Seven pairs in 14 levels of a rectangular box, with a repulsion that is offset near the Fermi level

A grain has 14 twofold levels at ε₁, …, ε₁₄ = 0, 0.5, 1.6, 4.2, 4.3, 5.7, 6.8, 8.7, 9.4, 9.5, 10.4, 10.9, 12, 13. With b_i† creating a pair in level i and n_i = b_i†b_i = 0 or 1, H = Σ 2ε_i n_i − Σ G_ij b_i†b_j, where G_ij = 0 if both i and j lie in 5…10, and −0.4 otherwise. Bound the lowest energy E of 14 electrons that are all paired (3,432 states).

Bounds are rounded outwards (lower ones down, upper ones up). Gaps come from the printed numbers.

The best single filling of seven levels gives E ≤ 46.2 + 1.6 = 47.8. Second-order perturbation theory lowers that by 0.4²/7.6 + 0.4²/8.6 + 0.4²/8.6 + 0.4²/9.8 + … (40 terms) ≈ 0.436, to 47.364, which the bounds below show to be under E. ⟨H⟩ is linear in the positive matrix P_ij = ⟨b_i†b_j⟩ of trace 7, and a single pair's energies are ≥ 0.20, 1.31, 3.52, 8.23, …, so E ≥ 7·0.20 = 1.40. Yang's cap of 7·8/14 = 4 on P's eigenvalues gives E ≥ 4·0.20 + 3·1.31 ≥ 4.73.

Projected BCS gives E ≤ 47.5054 and diagonalization gives E ≤ 47.4309, a gain of 0.3691 on the single filling, and gaps are shares of that. Minimizing ⟨H⟩ under more and more conditions that every state obeys (⪰ 0 marks a Gram matrix) gives lower bounds:
(1) P ⪰ 0, ⟨n_i⟩ ≤ 1 and Σ⟨n_i⟩ = 7 (105 moments, 40 ms): E ≥ 41.7432, gap 1541%. This optimum has |P(5,6)| = 1.00, above √((1 − ⟨n₅⟩)(1 − ⟨n₆⟩)) = √((1 − 1.00)(1 − 1.00)), which (2) forbids.
(2) Holes, ⟨b_i b_j†⟩ ⪰ 0 (105 moments, 20 ms): E ≥ 47.4289, gap 0.54%.
(3) Positive density matrices for all 91 sets of two levels (196 moments, 0.2 s): E ≥ 47.4289, no gain to these digits.
(4) ⟨n_i n_j⟩ ⪰ 0 and Σ_j ⟨n_i n_j⟩ = 7⟨n_i⟩ (196 moments, 0.3 s): E ≥ 47.4289, no gain to these digits.
(5) The 28 matrices ⟨m b_i†b_j + (1 − m) b_j b_i†⟩ ⪰ 0, with m = n_k or 1 − n_k and i, j ≠ k (196 moments, 0.3 s): E ≥ 47.4289, no gain to these digits.
(6) Both halves of (5) separately, with Σ_(k≠i,j) ⟨n_k b_i†b_j⟩ = 6 P_ij for i ≠ j (1,288 moments, 2 s): E ≥ 47.4294, gap 0.41%.
At (5), dropping (2) gives 47.3926, (3) gives 47.4289 and (4) gives 47.4289.

Some of the moments at some of these optima (uncertified), beside the trial states':
optimum | (1) | (2) | (4) | projected BCS | diagonalization
⟨n₁⟩ | 1.00 | 1.00 | 1.00 | 1.00 | 1.00
⟨n₄⟩ | 1.00 | 0.99 | 0.99 | 1.00 | 0.99
⟨n₅⟩ | 1.00 | 1.00 | 1.00 | 1.00 | 1.00
⟨n₆⟩ | 1.00 | 1.00 | 1.00 | 1.00 | 1.00
⟨n₇⟩ | 0.84 | 0.99 | 0.99 | 1.00 | 0.99
⟨n₈⟩ | 0.07 | 0.004 | 0.004 | 0.002 | 0.004
⟨n₉⟩ | 0.05 | 0.003 | 0.003 | 0.002 | 0.003
⟨n₁₀⟩ | 0.04 | 0.003 | 0.003 | 0.002 | 0.003
⟨n₁₁⟩ | 0.00 | 0.01 | 0.01 | 0.004 | 0.01
⟨n₁₄⟩ | 0.00 | 0.003 | 0.003 | 0.002 | 0.003
P(7,1) | −0.83 | 0.0008 | 0.0008 | 0.002 | 0.0008
P(7,6) | 0.92 | 0.01 | 0.01 | 0.003 | 0.01
P(7,8) | 0.25 | 0.03 | 0.03 | −0.02 | 0.03
P(7,9) | 0.20 | 0.02 | 0.02 | −0.02 | 0.02
P(7,14) | 0.00 | −0.03 | −0.03 | −0.02 | −0.03
P's top eigenvalue | 6.25 | 1.02 | 1.02 | 1.03 | 1.02

So E is 47.4294 to 47.4309, with the lower bound from step (6), whose own certificate isn't printed. Other sectors are bounded by separate runs of step (6) and of the trial states. With levels 7 and 8 blocked by single electrons (energy 6.8 + 8.7) and six pairs in the rest, the total is 49.4301 to 49.4308. Breaking that pair changes the energy by 1.9992 to 2.0014, against 1.9 without interaction. With levels 6 and 8 blocked by single electrons (energy 5.7 + 8.7) and six pairs in the rest, the total is 50.5196 to 50.5204. Breaking that pair changes the energy by 3.0887 to 3.0910, against 3 without interaction.